Sum-rule bounds on the polarizability of H₂NB

H₂NB is planar (yz), with N–B in that order along the twofold axis z. It has N–H = 1.02 Å, N–B = 1.38 Å and ∠HNB = 123°. Ĥ is the Coulomb Hamiltonian of 8 electrons (6 more are frozen) in 8 orbitals: 4a₁² 1b₂² 1b₁² 5a₁² of Hartree–Fock (RHF) in aug-cc-pVDZ, and the 4 virtual combinations spanning their coupled response to an electric field along y. Its rounded integrals define a finite-basis problem, not the continuum one. Energies are in Eh, with totals counted from E(RHF) = −80.256 Eh. The Fock levels are 4a₁ −0.724 (60% on N), 1b₂ −0.705 (58% on N), 1b₁ −0.472 (85% on N), 5a₁ −0.340 (94% on B), v₁ 0.084, v₂ 0.227, v₃ 0.269 and v₄ 0.322. Percentages are uncertified weights of orbitals on sets of like atoms and, below, of vectors in excitations i → a of the RHF determinant (only the largest are listed).

ψ is the lowest of 480 ¹A₁ states (in C₂v). An excited state n, at ω above it, has strength s = |⟨n|Y|ψ⟩|², where Y sums the electrons' coordinates. Bound α_yy = 2Σs/ω in atomic units, from the sums m_k = Σsωᵏ, which are expectation values in ψ, and a sharp floor under ω. Bounds are rounded outwards. Widths are taken from the printed bounds; other table entries, intermediate steps and diagnostics use unrounded values.

Y takes ψ into 444 excited ¹B₂ states, as 36% 5a₁ → v₁, 28% 1b₂ → v₂ and 15% 1b₁ → v₄. The lowest (98% 5a₁ → v₁) has ω ≥ Δ = 0.204. Both ψ and Δ come from an untimed diagonalization, and are then verified. The sums are m₀ = 5.82236, m₁ = 2.92036, m₂ = 1.71846 and m₃ = 1.10600. Putting every ω at Δ gives Unsöld's α_yy ≤ 2m₀/Δ = 11.645/0.204 ≈ 57.1. The mean is a₁ = m₁/m₀ = 0.50158, so by convexity α_yy ≥ 11.645/0.50158 ≈ 23.2. With the variance b₁² = m₂/m₀ − a₁² ≈ 0.04357, the worst case is a 2×2 matrix with elements a₁, b₁ and a* that has one level at Δ. That needs a* = 0.204 + 0.04357/(0.50158 − 0.204) ≈ 0.3504, so α_yy ≤ 11.645/(0.50158 − 0.04357/0.3504) ≈ 30.9. From m₃ the true element is a₂ ≈ 0.4605, and 11.645/(0.50158 − 0.04357/0.4605) ≈ 28.6 is a lower bound again. In general the sums through m_2k fix k Lanczos steps, and α_yy = 2m₀/(a₁ − b₁²/(a₂ − b₂²/…)). As the derivatives of 1/ω alternate in sign, this is too low when cut off after a_k (Gauss), and too high when closed by the a* that puts a pole at Δ (Radau):
k | a_k | b_k | a* | α_yy ≥ | ≤ | width/middle
1 | 0.5016 | 0.2087 | 0.3504 | 23.2 | 30.9 | 28%
2 | 0.4605 | 0.3218 | 1.145 | 28.6 | 30.4 | 6.1%
3 | 1.345 | 0.4046 | 1.020 | 30.01 | 30.27 | 0.86%
4 | 1.837 | 0.8454 | 1.078 | 30.141 | 30.225 | 0.28%
5 | 1.760 | 1.145 | 2.129 | 30.182 | 30.218 | 0.12%
6 | 2.809 | 0.9564 | 1.549 | 30.204 | 30.215 | 0.036%
7 | 3.397 | 1.385 | 1.241 | 30.2079 | 30.2123 | 0.015%

The 7 steps take 2 ms. At k = 2, Gauss puts the rounded strengths 2.626 at 0.271 and 3.196 at 0.691, and Radau 1.780 at 0.204, 3.980 at 0.623 and 0.062 at 1.280. The uncertified spectrum's main lines are 1.73 at 0.205 (98% 5a₁ → v₁), 1.94 at 0.619 (66% 1b₂ → v₂) and 1.27 at 0.667 (71% 4a₁ → v₃). Radau's pole at Δ gives 58% of its bound, and the real level 56% of α_yy. The upper side has 7.4% of the unrounded slack. The oscillator strengths sum to 2m₁ = 5.84, against 8 active electrons.

For comparison, coupled Hartree–Fock with all electrons and all of aug-cc-pVDZ gives α_yy = 31.2 (uncertified). At a frequency ν < 0.204, 2/ω becomes 1/(ω − ν) + 1/(ω + ν). At k = 7, the ν² coefficient of α_yy lies in [439.8, 441.2], and α_yy(ν) in:
ν | k = 1 | k = 2 | k = 7
0.061 | [23.5, 32.9] | [29.7, 32.2] | [31.991, 32.002]
0.12 | [24.6, 41.3] | [33.6, 40.1] | [39.574, 39.648]
0.18 | [26.6, 98.1] | [44.5, 92.9] | [87.7, 90.3]